Raising a lower bound for paired electrons, a few operators at a time: 6 electrons in 5 orbitals of aminoacetonitrile with its C3–N4 bond stretched to 2.20 Å

Aminoacetonitrile (C₂H₄N₂, SMILES NCC#N, with its heavy atoms numbered from the left), with its C3–N4 bond stretched from 1.14 to 2.20 Å. Its heavy atoms lie in the xy plane. We keep 6 electrons in 5 localized RHF/6-31G orbitals, and freeze the other 24. Filled in the mean field: 1 = s(N4), 2 = pz(N4), 3 = π(C3–N4). Empty: 4 = π*(C3–N4), 5 = pz(C3).

We keep only the states in which every orbital is empty or holds a pair (seniority zero), so that each orbital is a pseudospin. Let b_p remove the pair from orbital p, and n_p = b_p†b_p. Operators on different orbitals commute, b_p b_p = 0 and b_p b_p† = 1 − n_p. Then H = Σ ε_p n_p + Σ_(p<q) [V_pq n_p n_q + K_pq (b_p†b_q + b_q†b_p)], where ε is the energy of a pair, V the repulsion of two pairs and K the exchange integral. It is defined by these rounded values, in millihartree, and any others are zero.
ε1 = −6426, ε2 = −5394, ε3 = −4148, ε4 = −4098, ε5 = −2466
V12 = 2345, V13 = 1580, V14 = 1659, V15 = 927, V23 = 1580, V24 = 1656, V25 = 926, V34 = 1307, V35 = 1421, V45 = 1552
K12 = 133, K13 = 63, K14 = 69, K15 = 3, K23 = 16, K24 = 17, K25 = 12, K34 = 188, K35 = 14, K45 = 17

E₀ is the lowest energy of this H for 3 pairs. Leaving out states can only raise the energy, so a lower bound for this H is not one for the whole active space. ⟨H⟩ is linear in the moments, the expectation values of normal-ordered products. As H is real, we can take the state to be real, so that a product and its adjoint have the same moment. Minimizing ⟨H⟩ over all values of the moments that meet a chosen set of necessary conditions is a semidefinite program, and gives a lower bound (the moment or sum-of-squares hierarchy, or bootstrap).

The conditions that we impose are:
- Products of occupations have the moments of some probability distribution over determinants with 3 pairs. Any other moment has the box bounds ±0.5.
- The square O†O has ⟨O†O⟩ ≥ 0 for every real combination O of the operators in a chosen basis, so that their moment matrix ⟨A†B⟩ is positive semidefinite. The basis can hold products of b, b† and n on up to two orbitals. The matrix has a block for each change in the number of pairs: b (with nb), b† (with nb†), b†b (with 1, n and nn), bb and b†b†. A moment enters the program when it first appears in H or in a condition, so a larger basis can bring new unknowns. So we test a candidate on the known part of its matrix, leaving out the operators whose products with it are new moments.

This H is small enough to diagonalize, so we do that first. To make a trial state, we take the main kets of the exact lowest state, and optimize and round their amplitudes. This trial state, which we don't normalize, gives an upper bound. Its kets list the orbitals that hold a pair.
ψ = 100|1 2 3⟩ − 59|1 2 4⟩ − 2|2 3 4⟩ − |1 3 5⟩
Its energy is U ≈ −10575.199, and its correlation energy, counted from its first ket, is 112. The orbitals hold 2.00, 2.00, 1.48, 0.52 and 0.00 electrons. By the gap we mean U minus the lower bound, and by a gain or loss a rise or fall of the lower bound. We also use E₀ to judge our progress and decide when to stop.

We start with these operators in the basis:
Block b: b1, b2, b3, b4, b5
The bound is then −10747.0.

At each step we look for single operators or small groups that would rule out the current minimizer, and shortlist them, mainly by cheap estimates that use ψ. We try each candidate by solving again, and keep the one that raises the bound most per operator. Those that we show or work through are picked afterwards: the winner, and a sample that favours large gains and violations. Choices are made before rounding, and ties or very near ties are broken arbitrarily. Gains, losses and computed bounds follow from the rounded gaps, so a very small gain or loss shows as zero. Moments, matrix entries, weights and other diagnostics are each rounded from unrounded values, so they can disagree in the last digits, or show as zero when small. Numbers are computed in floating point unless they are called proved. Proved bounds are rounded outwards, and the windows between them come from the printed numbers, as do percentages. By the minimizer we mean the optimal moments, taken near their analytic centre if they aren't unique.

The dual solution is a certificate: it writes ⟨H⟩ as the bound plus nonnegative terms, such as weighted squares. A term's slack is its value in ψ, so the slacks add up to the gap and show where the bound, or ψ, falls short. In a tight certificate, an operator's square can therefore have a large weight only if the operator nearly annihilates ψ. A certificate's split into squares isn't unique, so squares that we quote in different places can come from different splits.

Step 1. The gap is 171.8. We try 23 candidates, and show 10.
(a) The minimizer has ⟨b1†b2⟩ = −0.5 (0.00 in ψ; coefficient 266 in ⟨H⟩, counting every term with this moment), ⟨n1⟩ = 1, ⟨n2⟩ = 1 and ⟨n1n2⟩ = 1. For O = n1b2† + n2b1†,
⟨O†O⟩ = [⟨n1⟩ − ⟨n1n2⟩] + [⟨n2⟩ − ⟨n1n2⟩] + 2⟨b1†b2⟩ = 0.00 + 0.00 − 1.00 = −1.00, against less than 0.01 in ψ.
Adding n1b2† and n2b1† would constrain ⟨b1†b2⟩, whose box-bound term has slack 124. They gain 128.3.
(b) For O = b2†b1 + 0.8 n2 − 0.6 n1n2,
⟨O†O⟩ = [⟨n1⟩ − ⟨n1n2⟩] + 0.64⟨n2⟩ + 0.36⟨n1n2⟩ + 1.6⟨b1†b2⟩ − 0.96⟨n1n2⟩ = 0.00 + 0.64 + 0.36 − 0.80 − 0.96 = −0.76, against 0.040 in ψ.
Adding b2†b1, n2 and n1n2 would constrain ⟨b1†b2⟩, whose box-bound term has slack 124. They gain 128.3.
(c) For O = b2 − 0.9 n1b2 + 0.4 b1,
⟨O†O⟩ = ⟨n2⟩ + 0.81⟨n1n2⟩ + 0.16⟨n1⟩ − 1.8⟨n1n2⟩ + 0.8⟨b1†b2⟩ = 1.00 + 0.81 + 0.16 − 1.80 − 0.40 = −0.23, against 0.17 in ψ.
Adding n1b2 would bring in the new moments ⟨n1b2†b3⟩, ⟨n1b2†b4⟩ and ⟨n1b2†b5⟩. It gains 113.5.
Gains from other candidates: n2b1 → 23.0; n2b4 → 2.1; n3b2 → 1.4; b1† and b2† → 128.3; b1†, b2† and b3† → 155.6; b1†, b2† and n1b2† → 128.3; b1† and n1b2† → 128.3.
We keep n1b2. To see why n1b2 and b2 go together, note that n1b2|1 2 3⟩ = b2|1 2 3⟩. So this ket of ψ is annihilated by n1b2 − b2. Its square averages to less than 0.001 in ψ, against 1.0 for n1b2 alone. The new certificate has n1b2 in the square of b2 − n1b2 + 0.12 b1 + …, with weight 1080.

Step 2. The gap is 58.3. We try 23 candidates, and show 10.
Terms with most slack, taking at most one from each block: the square of b2 − 0.97 n1b2 + 0.51 b4 + 0.31 b3 + … with weight 592 has 30; 43(0.5 + ⟨b1†b3⟩) has 22.
(a) The minimizer has ⟨n1b2†b4⟩ = 0.24 (0.00 in ψ; coefficient 0 in ⟨H⟩), ⟨n4⟩ = 0.182 (0.26 in ψ), ⟨n1n2⟩ = 0.99 and ⟨n2n4⟩ = 0.182. For O = b4 − 0.9 n2b4 − 0.2 n1b2,
⟨O†O⟩ = ⟨n4⟩ + 0.81⟨n2n4⟩ + 0.04⟨n1n2⟩ − 1.8⟨n2n4⟩ − 0.4⟨n1b2†b4⟩ = 0.182 + 0.147 + 0.040 − 0.328 − 0.096 = −0.055, against 0.043 in ψ.
Adding n2b4 would bring in the new moments ⟨n2b1†b4⟩, ⟨n2b3†b4⟩ and ⟨n2b4†b5⟩. It gains 1.4.
(b) The minimizer has ⟨b1†b3⟩ = −0.5 (0.01 in ψ; coefficient 126 in ⟨H⟩), ⟨n1⟩ = 0.99, ⟨n3⟩ = 0.83 and ⟨n1n3⟩ = 0.82. For O = b3 − 0.9 n1b3 + 0.5 b1,
⟨O†O⟩ = ⟨n3⟩ + 0.81⟨n1n3⟩ + 0.25⟨n1⟩ − 1.8⟨n1n3⟩ + ⟨b1†b3⟩ = 0.83 + 0.66 + 0.25 − 1.48 − 0.50 = −0.24, against 0.27 in ψ.
Adding n1b3 would bring in the new moments ⟨n1b3†b4⟩ and ⟨n1b3†b5⟩, and constrain ⟨n1b2†b3⟩, whose box-bound term has slack 6. It gains 15.9.
Gains from other candidates: the constant and b1†b3 → 15.9; n1 and b1†b3 → 15.9; n2b1 → 14.8; b1†, b2† and b3† → 42.1; b1†, b2† and n1b3† → 41.9; b1†, b3† and n1b2† → 41.9; b1†, n1b2† and n1b3† → 41.9; b3† and n3b1† → 18.7.
We keep n1b3. Note that n1b3|1 2 3⟩ = b3|1 2 3⟩. So this ket of ψ is annihilated by n1b3 − b3. Its square averages to 0.0003 in ψ, against 0.74 for n1b3 alone. The new certificate has n1b3 in the square of b3 − n1b3 + 0.14 b1 + 0.04 b2 + …, with weight 154.

Step 3. The gap is 42.4. We try 23 candidates, and show 10.
Terms with most slack: the square of b2 − 0.97 n1b2 + 0.51 b4 + 0.48 b3 + … with weight 497 has 36.
(a) The minimizer has ⟨n1b2†b3⟩ = −0.5 (0.00 in ψ; coefficient 0 in ⟨H⟩), ⟨n1⟩ = 0.98, ⟨n3⟩ = 0.77, ⟨n1n2⟩ = 0.98, ⟨b1†b2⟩ = −0.14 and ⟨b1†b3⟩ = −0.14. For O = n1b2† + 0.8 b3† + 0.5 b1†,
⟨O†O⟩ = [⟨n1⟩ − ⟨n1n2⟩] + 0.64[1 − ⟨n3⟩] + 0.25[1 − ⟨n1⟩] + 1.6⟨n1b2†b3⟩ + ⟨b1†b2⟩ + 0.8⟨b1†b3⟩ = 0.00 + 0.15 + 0.01 − 0.80 − 0.14 − 0.11 = −0.89, against 0.17 in ψ.
Adding b1†, b3† and n1b2† gains 26.2.
(b) The minimizer has ⟨n2⟩ = 1 and ⟨n1n2⟩ = 0.981. For O = b1 + 0.9 b2 − 0.9 n1b2 − 0.9 n2b1,
⟨O†O⟩ = ⟨n1⟩ + 0.81⟨n2⟩ + 1.62⟨n1n2⟩ + 1.8⟨b1†b2⟩ − 3.42⟨n1n2⟩ = 0.98 + 0.81 + 1.59 − 0.25 − 3.36 = −0.23, against 0.010 in ψ.
Adding n2b1 would bring in the new moments ⟨n2b1†b3⟩, ⟨n2b1†b4⟩ and ⟨n2b1†b5⟩. It gains 19.3.
Gains from other candidates: b2†b1 and b3†b1 → 5.5; n3b2 → 2.2; b1†, n1b2† and n1b3† → 26.2; b2†, n1b2† and n1b3† → 5.5; b2†, n1b3† and n3b2† → 5.5; n1b2† and n1b3† → 5.5; n1b2†, n1b3† and n3b2† → 5.5; n1b3† and n3b2† → 5.5.
We keep n2b1.

Step 4. The gap is 23.12. We try 22 candidates, and show 12.
Terms with most slack: the square of b4 + 0.95 b3 − 0.36 n1b3 + 0.24 b1 + … with weight 279 has 17; 12(0.5 + ⟨n1b2†b3⟩) has 6.
(a) The minimizer has ⟨n1b2†b3⟩ = −0.5 (0.00 in ψ; coefficient 0 in ⟨H⟩), ⟨n1⟩ = 0.99, ⟨n3⟩ = 0.89, ⟨n1n3⟩ = 0.88 and ⟨n2n3⟩ = 0.69. For O = n1b3† + 0.9 n3b2†,
⟨O†O⟩ = [⟨n1⟩ − ⟨n1n3⟩] + 0.81[⟨n3⟩ − ⟨n2n3⟩] + 1.8⟨n1b2†b3⟩ = 0.11 + 0.16 − 0.90 = −0.63, against 0.26 in ψ.
Adding n1b3† and n3b2† gains 3.96.
(b) The minimizer has ⟨n1n2⟩ = 0.80, ⟨n1n4⟩ = 0.31, ⟨n1b2†b4⟩ = 0.25 and ⟨n1b3†b4⟩ = −0.50. For O = b3†b1 + 0.7 b2†b1 + 0.3 b4†b1,
⟨O†O⟩ = [⟨n1⟩ − ⟨n1n3⟩] + 0.49[⟨n1⟩ − ⟨n1n2⟩] + 0.09[⟨n1⟩ − ⟨n1n4⟩] + 1.4⟨n1b2†b3⟩ + 0.6⟨n1b3†b4⟩ + 0.42⟨n1b2†b4⟩ = 0.11 + 0.09 + 0.06 − 0.70 − 0.30 + 0.11 = −0.63, against 0.062 in ψ.
Adding b2†b1, b3†b1 and b4†b1 gains 6.56.
(c) The minimizer has ⟨n2n3⟩ = 0.693. For O = b3 − 0.9 n2b3 + 0.6 n1b2,
⟨O†O⟩ = ⟨n3⟩ + 0.81⟨n2n3⟩ + 0.36⟨n1n2⟩ − 1.8⟨n2n3⟩ + 1.2⟨n1b2†b3⟩ = 0.890 + 0.561 + 0.288 − 1.247 − 0.600 = −0.108, against 0.37 in ψ.
Adding n2b3 would bring in the new moments ⟨n2b3†b4⟩ and ⟨n2b3†b5⟩. It gains 1.25.
Gains from other candidates: b2†b1 and b3†b1 → 3.96; n3b2 → 1.23; b2† and n1b3† → 3.96; b2†, n1b3† and n1b4† → 6.56; b3†, b4† and n1b2† → 6.44; b3†, n1b2† and n1b4† → 6.56; b4†, n1b2† and n1b3† → 6.56; n1b2†, n1b3† and n1b4† → 6.56; n1b2† and n2b3† → 3.96.
We keep b2†b1, b3†b1 and b4†b1. Note that b3†b1|1 2 4⟩ = b4†b1|1 2 3⟩. These kets have amplitudes −59 and 100 in ψ, so they cancel in b3†b1 + 0.59 b4†b1. Its square averages to less than 0.0001 in ψ, against 0.26 for b3†b1 alone. The new certificate has b4†b1 in the square of b3†b1 + 0.75 b2†b1 + 0.65 b4†b1, with weight 13.

Step 5. The gap is 16.56. We try 23 candidates, and show 10.
Terms with most slack: the square of b4 + b3 − 0.41 n1b3 + 0.24 b1 + … with weight 282 has 16.0.
(a) The minimizer has ⟨b1†b4⟩ = −0.20 (−0.01 in ψ; coefficient 138 in ⟨H⟩), ⟨b1†b3⟩ = −0.04 (0.01 in ψ; coefficient 126 in ⟨H⟩), ⟨n1⟩ = 0.999, ⟨n1n3⟩ = 0.73, ⟨n1n4⟩ = 0.29 and ⟨n1b3†b4⟩ = −0.43. For O = b3†b1 − 0.9 n1 + 0.8 b4†b1 + 1,
⟨O†O⟩ = [⟨n1⟩ − ⟨n1n3⟩] + 0.81⟨n1⟩ + 0.64[⟨n1⟩ − ⟨n1n4⟩] + 1 + 1.6⟨n1b3†b4⟩ + 2⟨b1†b3⟩ − 1.8⟨n1⟩ + 1.6⟨b1†b4⟩ = 2.53 (diagonal) − 2.89 (cross terms) = −0.36, against 0.037 in ψ.
Adding the constant and n1 gains 16.04, and separately they gain 0.41 and 0.00.
(b) The minimizer has ⟨n2b1†b4⟩ = −0.20 (−0.01 in ψ; coefficient 0 in ⟨H⟩), ⟨n2⟩ = 0.978 and ⟨n1n2⟩ = 0.976. For O = n2 − n1n2 + 0.3 b4†b1,
⟨O†O⟩ = ⟨n2⟩ + ⟨n1n2⟩ + 0.09[⟨n1⟩ − ⟨n1n4⟩] − 2⟨n1n2⟩ + 0.6⟨n2b1†b4⟩ = 0.978 + 0.976 + 0.064 − 1.952 − 0.120 = −0.054, against 0.058 in ψ.
Adding n2 and n1n2 gains 16.00, and separately they gain 0.40 and 0.00.
Gains from other candidates: the constant → 0.41; n1 and n2 → 14.38; n1b4 → 6.35; b1†, b3† and b4† → 15.67; b1†, b4† and n1b3† → 15.57; b3†, b4† and n2b1† → 15.61; b3†, n2b1† and n1b4† → 15.54; b4†, n2b1† and n1b3† → 15.54.
We keep the constant and n1. Note that n1|1 2 3⟩ = |1 2 3⟩. So this ket of ψ is annihilated by n1 − 1. Its square averages to less than 0.001 in ψ, against 1.0 for n1 alone. The new certificate has n1 in the square of n1 − 0.13 b2†b1 − 0.06 b4†b1 − 1 + …, with weight 1041.

Step 6. The gap is 0.517. We try 23 candidates, and show 12.
Slack in each block or other part of the certificate, leaving out any that rounds to zero: determinants 0.06, b†b 0.07, b 0.39.
(a) The minimizer has ⟨n2n5⟩ = 0.0007 (0.0000 in ψ) and ⟨b2†b5⟩ = −0.025 (−0.007 in ψ; coefficient 24 in ⟨H⟩). For A = b2†b5 and B = 1,
⟨A†A⟩ = ⟨n5⟩ − ⟨n2n5⟩ = 0
⟨A†B⟩ = ⟨b2†b5⟩ = −0.025, ⟨B†B⟩ = 1
So O = A + 0.02B has ⟨O†O⟩ = −0.00060, against 0.00018 in ψ.
Adding b2†b5 would bring in the new moments ⟨b1†b2†b3b5⟩ and ⟨b1†b2†b4b5⟩. It gains 0.202.
(b) The minimizer has ⟨b2†b5⟩ = −0.025 (−0.007 in ψ; coefficient 24 in ⟨H⟩), ⟨n2n5⟩ = 0.00070 (0.0000 in ψ), ⟨n2⟩ = 1.00 and ⟨n5⟩ = 0.00070. For O = b5 − 0.7 n2b5 + 0.02 b2,
⟨O†O⟩ = ⟨n5⟩ + 0.49⟨n2n5⟩ + 0.0004⟨n2⟩ − 1.4⟨n2n5⟩ + 0.04⟨b2†b5⟩ = 0.00070 + 0.00034 + 0.00040 − 0.00098 − 0.00100 = −0.00054, against 0.00018 in ψ.
Adding n2b5 would bring in the new moments ⟨n2b3†b5⟩, ⟨n2b4†b5⟩ and ⟨n1n2b3†b5⟩. It gains 0.202.
(c) The minimizer has ⟨n1b2†b3⟩ = 0.014 (0.000 in ψ; coefficient 0 in ⟨H⟩) and ⟨n1b2†b5⟩ = −0.025 (−0.007 in ψ; coefficient 0 in ⟨H⟩). For A = b2†b1, B = b3†b1 and C = b5†b1,
⟨A†A⟩ = ⟨n1⟩ − ⟨n1n2⟩ = 0.00077
⟨A†B⟩ = ⟨n1b2†b3⟩ = 0.0139, ⟨B†B⟩ = ⟨n1⟩ − ⟨n1n3⟩ = 0.26
⟨A†C⟩ = ⟨n1b2†b5⟩ = −0.025, ⟨B†C⟩ = ⟨n1b3†b5⟩ = −0.01, ⟨C†C⟩ = ⟨n1⟩ − ⟨n1n5⟩ = 1.00
So O = A − 0.05B + 0.02C has ⟨O†O⟩ = −0.00055, against 0.00082 in ψ.
Adding b5†b1 would bring in the new moment ⟨n1b4†b5⟩. It gains 0.055.
Gains from other candidates: b2†b3 → 0.004; n3 and b3†b4 → 0.181; n3, b3†b4 and n3n4 → 0.192; n2b3 → 0.000; n3b1 → 0.003; n4b1 → 0.001; b5† and n5b2† → 0.202; n2b5† and n5b2† → 0.202; n3b4† and n4b3† → 0.192.
We keep b2†b5.

In tables, O combines the new operators, and perhaps some already in the basis, so that its square has a negative average at the minimizer.

Step 7. The gap is 0.315. We try 23 candidates, and show 9.
Terms with most slack: the square of b4 + 0.76 b3 − 0.18 n1b3 + 0.17 b5 + … with weight 246 has 0.14; the square of n1 − 0.28 b2†b1 − 0.06 b4†b1 − 1 + … with weight 799 has 0.08.
add | O | ⟨O†O⟩ | in ψ | gain
b2†b3 | b2†b1 + 0.6 b2†b3 − 0.04 b3†b1 | −0.00029 | 0.00051 | 0.003
b2†b4 | b2†b1 − b2†b4 − 0.02 n1 + 0.02 b4†b1 | −0.00045 | 0.00077 | 0.003
n3, b3†b4 | b3†b4 + 0.59 n3 | −0.00045 | 0.00013 | 0.136
n3, b3†b4, n2n4 | b3†b4 + 0.59 n3 − 0.001 n2n4 | −0.00045 | 0.00013 | 0.136
b3†b4, n1n3 | b3†b4 + 0.58 n1n3 − 0.48 n1 + 0.48 | −0.00039 | 0.00017 | 0.136
n3b4 | b4 − 0.8 n3b4 + 0.59 b3 | −0.00043 | 0.00014 | 0.099
b4†, n4b3† | n4b3† + 0.6 b4† | −0.00054 | 0.00010 | 0.124
n3b4†, n4b3† | n4b3† + 0.6 n3b4† | −0.00059 | 0.00010 | 0.135
b1†b3†, b1†b4† | b1†b3† + b1†b4† | −0.00092 | 0 | 0.115
We keep n3b4. The new certificate has n3b4 in the square of b4 − n3b4 + 0.58 b3 + …, with weight 296.

With 10 operators added, the bound is −10575.415 and the gap is 0.216. We stop here, because little is left to gain in this way.

Gains from completing one block: b†b → 0.115; b → 0.108; b† → 0.115; bb → 0.000; b†b† → 0.098.
Putting every allowed operator into the basis would leave a gap of 0.101.

To see which of the first 6 choices still matter, we take each out of the final basis in turn:
operators | gain when added | loss if removed now
n1b2 | 113.5 | 1.683
n1b3 | 15.9 | 6.06
n2b1 | 19.3 | 0.000
b2†b1, b3†b1, b4†b1 | 6.56 | 21.95
1, n1 | 16.04 | 16.06
b2†b5 | 0.202 | 0.157

For a proof in whole numbers, we take the conditions that we chose, and leave out operators or split blocks wherever that loses little. We then search for whole numbers near their sum-of-squares certificate for 20⟨H⟩, by lattice reduction and simulated annealing, having found nothing good enough for 10⟨H⟩. Each Gram matrix Z below is given by its lower triangle. It is positive semidefinite, since in Gaussian elimination every pivot is positive, and so Σ Z_AB ⟨A†B⟩ ≥ 0.

n1: 24497
1: −24426 24357
b2†b5: 98 38 12695
b2†b1: −2678 2660 0 4699
b3†b1: −1261 1260 0 310 352
b4†b1: −1361 1359 0 325 247 187
Pivots: 24497, 1.8, 2429, 4094, 252, 0.39

b5: 7297
b4: 340 5994
n3b4: 0 −5345 5691
b3: 280 3760 −3668 3170
n1b3: 0 −247 539 −965 820
b2: 202 340 0 320 −124 677
n1b2: −98 −325 0 −315 129 −666 657
b1: 60 21 0 0 13 0 1 1
Pivots: 7297, 5978, 912, 700, 0.18, 326, 0.22, 0.003

Subtract the averages of all these from 20⟨H⟩. For example, these coefficients of 20⟨H⟩ split as follows:
⟨b1†b2⟩: 5320 = 5320 (b†b)
⟨b1†b3⟩: 2520 = 2520 (b†b)
⟨b1†b4⟩: 2760 = 2718 (b†b) + 42 (b)
⟨b1†b5⟩: 120 = 120 (b)
⟨b2†b3⟩: 640 = 640 (b)
⟨b2†b4⟩: 680 = 680 (b)
⟨b2†b5⟩: 480 = 76 (b†b) + 404 (b)
⟨b3†b4⟩: 7520 = 7520 (b)
⟨b3†b5⟩: 560 = 560 (b)
The part of the remainder that has only occupations is −24357 − 109404⟨n1⟩ − 108557⟨n2⟩ − 86130⟨n3⟩ − 87954⟨n4⟩ − 69312⟨n5⟩ + 52274⟨n1n2⟩ + 33062⟨n1n3⟩ + 33367⟨n1n4⟩ + 18540⟨n1n5⟩ + 31600⟨n2n3⟩ + 33120⟨n2n4⟩ + 31215⟨n2n5⟩ + 31139⟨n3n4⟩ + 28420⟨n3n5⟩ + 31040⟨n4n5⟩.
Its lowest values on determinants are −211512 on n1n2n3, −211511 on n1n2n4, −211139 on n2n3n4, −210277 on n1n3n4, −209601 on n1n2n5 and −209181 on n1n3n5.
Every other moment cancels.
So E₀ ≥ −211512/20. The computed bound was −10575.415, so this shorter proof gives up 0.185.

With the trial state, we have proved −10575.600 ≤ E₀ ≤ −10575.198, a window of 0.402, or 0.36% of ψ's correlation energy. Our earlier diagonalization gave E₀ ≈ −10575.300, so the lower bound is off by 0.300 and the upper by 0.102.